Gap of a frustration-free condensate with 3 modes

N bosons with annihilators a, b, c have the Hamiltonian H/N, where H = B₁†B₁ + 2B₂†B₂ + 2B₃†B₃ + 2B₄†B₄ and
B₁ = a² − ac
B₂ = a² − 2bc
B₃ = 2ab − c²
B₄ = 2b² − bc
Bound the least nonzero level Δ as N → ∞.

All bounds are rounded outwards (lower ones down, upper ones up). The percentage width comes from the printed bounds.

H is a sum of positive terms hᵢⱼ, one for each pair of particles. On monomials in the creation operators it acts by differentiation, and is an integer matrix. Two particles: H = [[6,−1,0,−4], [−2,1,0,0], [0,0,16,−4], [−8,0,−8,10]] on a²,ac,b²,bc; H = [[8,−8], [−4,4]] on ab,c². So a pair term has norm at most 20.098.

Upper bounds. A condensate φ on which every B vanishes has zero energy. Move one boson to an eigenvector of the weighted sum of ∇B∇Bᵀ/|φ|². That state is an eigenstate of H/N up to an error of order 1/√N, so each nonzero eigenvalue x is at least Δ. For example, by amplitudes a:b:c,
2:1:2 has [[44,−16,−36], [−16,72,−20], [−36,−20,46]]/9, x(3x − 26)(3x − 28) = 0, so Δ ≤ 26/3.

Lower bounds. H² sums products of pair terms that coincide (≥ 0), share one particle (T) or are disjoint (R ≥ 0). If T + tR ≥ κH for n particles and some fixed t, averaging over the n-subsets of N particles gives T + tR(n − 3)/(N − 3) ≥ κH(N − 2)/(n − 2). For large N the left side is at most H², so Δ ≥ κ/(n − 2). For n = 3, κ is the least generalized eigenvalue away from the zero mode. On the class of connected states on which H acts:
a³,a²b,a²c,ab²,abc,ac²,b³,b²c,bc²,c³: H = [[18,0,−2,0,−4,0,0,0,0,0], [0,22,0,0,−1,−8,0,−8,0,0], [−6,0,8,0,0,−2,0,0,−8,0], [0,0,0,32,−4,0,0,0,−8,0], [−24,−2,0,−8,19,0,0,0,0,−24], [0,−8,−2,0,0,6,0,0,0,0], [0,0,0,0,0,0,48,−8,0,0], [0,−8,0,0,0,0,−24,36,−8,0], [0,0,−8,−8,0,0,0,−8,24,0], [0,0,0,0,−4,0,0,0,0,12]], T = [[222,8,−38,0,−84,4,0,0,16,96], [24,352,16,8,−34,−128,96,−336,64,24], [−114,16,68,64,16,−14,0,32,−128,0], [0,8,64,640,−100,0,0,64,−352,96], [−504,−68,32,−200,324,16,0,0,64,−456], [12,−128,−14,0,8,50,0,64,0,0], [0,32,0,0,0,0,1632,−464,64,0], [0,−336,32,64,0,64,−1392,1000,−272,0], [48,64,−128,−352,32,0,192,−272,392,0], [96,8,0,32,−76,0,0,0,0,96]], κ = −4.901
That proves nothing.

Lower bounds on Δ as n grows. Knabe's version uses only the n-particle gap ε and the pair term's norm, and the other columns are κ/(n − 2):
n | largest matrix | gap ε of H ≥ | Knabe (ε − 20.098)/(n − 2) | t = 0 | t = 1 | t = 100 | seconds
3 | 10 | 2.57 | none | fails (≈ −4.9) | fails (≈ −4.9) | fails (≈ −4.9) | 0.01
4 | 15 | 7.242 | none | fails (≈ −2.3) | fails (≈ −0.39) | 3.71 | 0.02
5 | 21 | 13.59 | none | fails (≈ −0.78) | 1.86 | 8.631 | 0.02
7 | 36 | 30.79 | 2.1384 | 0.835 | 4.62 | 8.650 | 0.03
10 | 66 | 67.98 | 5.98 | 1.74 | 7.56 | 8.6578 | 0.04
15 | 136 | 118.1 | 7.53 | 2.27 | 8.17 | 8.6615 | 0.08
25 | 351 | 205 | 8.03 | 2.63 | 8.40 | 8.6638 | 0.6

So 8.6638 ≤ Δ ≤ 26/3, a width of 0.033% of the upper bound. A worst state (uncertified) at n = 25, t = 100 has mean composition 45:12:43%, against 44:11:44% (100% in all before rounding) for the best condensate above.